How much frustration a ferromagnet on the J₁–J₂ kagome lattice survives, J = (−1, J₂)

Spins 1/2 sit on the infinite J₁–J₂ kagome lattice. Its 2D cell has three sites (A1 to A3), and A2(1,−1) is A2 shifted by (1,−1) cells. Each cell's twelve bonds form two symmetry classes:
class 1, J₁ = −1: A1–A2, A1–A2(1,−1), A1–A3, A1–A3(0,−1), A2–A3, A2–A3(−1,0) (first neighbours, making a connected net)
class 2, J₂ > 0: A1–A2(1,0), A1–A2(0,−1), A1–A3(−1,0), A1–A3(1,−1), A2–A3(0,−1), A2–A3(−1,1) (second neighbours, making separate nets)
H = Σ J Sᵢ·Sⱼ counts each bond once, with ħ = 1. Bound J₂*, the largest J₂ at which the fully polarized state is a ground state.

Bounds, including the single magnon's threshold, are rounded outwards (lower ones down, upper ones up), and a tiny safety margin can shift even round values. Gaps and percentages come from the printed bounds, but the figure after “at least” is the exact difference, rounded down.

Let p₁, p₂ average the singlet projector Π = 1/4 − S·S by class. A cell's energy exceeds the polarized state's by 6p₁ − 6J₂p₂. Three spins obey aΠ₁₂ + bΠ₂₃ ≥ Π₁₃/(1/a + 1/b) for a, b > 0, like conductances in series. The path A1–A3–A2(1,0) spans a class-2 bond. Sharing each ferromagnetic coupling among that path's symmetry copies gives 1/2 to each of its two class-1 bonds. So J₂* ≥ 1/(2 × 2) = 1/4.

To test a magnon, tilt the spins by small angles proportional to u = 0, 1, 1 on A1, A2, A3, changing sign with each step along the second axis. A bond's Π is then proportional to (Δu)², and by class Σ(Δu)² is 4 × 1² = 4 and 4 × 1² + 2 × 2² = 12. So J₂* ≤ 4/12 = 1/3 < 0.334.

Each of these optimized states lies below the polarized one for J₂ over its entry, by interval arithmetic.
state | J₂* ≤
two magnons over 3000 nearby relative positions, with Bloch phases (0°, 180°) per cell | 0.326
three magnons over 9000 nearby relative positions, with Bloch phases (0°, 180°) per cell | 0.323
four magnons over 12000 nearby relative positions, with Bloch phases (0°, 180°) per cell | 0.323
twelve unentangled spins, repeated by (2,0) (0,2), with p₂ = 0.38 | 0.334
one 12-site cluster, repeated by (2,0) (0,2), with p₂ = 0.39 | 0.311
one 12-site cluster joined by three 4-site gates, repeated by (2,0) (0,2), with p₂ = 0.40 | 0.309

Spread the coefficients of 6p₁ − 6J₂p₂ over a cluster to make an operator W, perhaps with added terms whose weights cancel over equivalent places. If W ≥ 0, then summing its symmetry copies shows that no state lies below the polarized one, so J₂* ≥ J₂. Here are six of 46 clusters tried with tuned weights, each the best trade-off of bound and simplicity in its size range, except IV, picked as a weaker contrast:
I, a triangle: A1, A3, A2(1,0)
II, a triangle with five of its 13 neighbours: A1, A3, A2(1,0), A3(1,−1), A1(1,0), A2(1,−1), A2, A1(0,1)
III, a triangle with eight of its 13 neighbours: A1, A3, A2(1,0), A2, A1(0,1), A1(1,0), A2(1,−1), A3(1,0), A3(0,−1), A2(0,1), A1(−1,1)
IV, a class-2 triangle with nine of its 15 neighbours: A1, A2(1,0), A3(1,−1), A3, A1(1,0), A2(1,−1), A2, A1(0,1), A3(1,0), A3(0,−1), A1(1,−1), A2(2,−1)
V, a class-1 bond with nine of its eleven neighbours and two further sites: A1, A2, A3, A3(−1,0), A3(0,−1), A1(−1,0), A2(0,−1), A1(−1,1), A2(1,−1), A1(0,1), A2(1,0), A1(1,0), A2(0,1)
VI, A1 with its eight neighbours and six further sites: A1, A2, A3, A3(0,−1), A2(1,−1), A1(1,0), A1(−1,0), A2(1,0), A2(0,−1), A3(−1,0), A3(1,−1), A1(0,1), A1(0,−1), A1(1,−1), A1(−1,1)
The table has the best J₂ at which a search by Newton's method certified each, to 0.001, with the number of free weights in brackets.
cluster | sites | equal weights | tuned weights | added pair terms | added four-site terms | gap relative to 0.309 | seconds
I | 3 | 0.249 | none free | none free | not run | 19% | <0.1
II | 8 | 0.201 | 0.255 (8) | 0.258 (11) | 0.259 (61) | 16% | 0.8
III | 11 | 0.104 | 0.266 (12) | 0.267 (21) | not run | 14% | 3
IV | 12 | 0.218 | 0.265 (2) | none free | not run | 14% | 1
V | 13 | 0.120 | 0.271 (15) | 0.273 (33) | not run | 12% | 14
VI | 15 | 0.221 | 0.273 (9) | 0.275 (21) | not run | 11% | 35

At J₂ = 0.27, number the sites of VI from 1 to 15 and share out these weights evenly:
Π, class 1, total 6: 2.39 over 1–2, 1–3, 1–4, 1–5; 0.54 over 2–3, 4–5; 1.7 over 2–10, 3–8, 4–9, 5–11; 0.51 over 2–15, 3–12, 4–13, 5–14; 0.86 over 6–8, 6–11, 7–9, 7–10; 0 over 8–12, 9–13, 10–15, 11–14
Π, class 2, total −1.62: −0.64 over 1–8, 1–9, 1–10, 1–11; −0.38 over 2–4, 3–5; −0.3 over 2–7, 3–6, 4–7, 5–6; −0.26 over 2–12, 3–15, 4–14, 5–13; −0.04 over 8–11, 9–10
Interval Cholesky factorization proves W ≥ 0.0050 outside the polarized multiplet, where it vanishes, so J₂* ≥ 0.27. The table's 0.273 comes from a separate certificate at that J₂, with the weights tuned to seven decimals.

The best lower bound is the table's entry for VI with added pair terms, whose certificate isn't printed. So 0.275 ≤ J₂* ≤ 0.309. Cluster VI closes 42% of the distance from 0.25 to 0.309. The softest single magnon found would put the threshold at 0.334, which the state of one 12-site cluster joined by three 4-site gates proves too high by at least 0.024.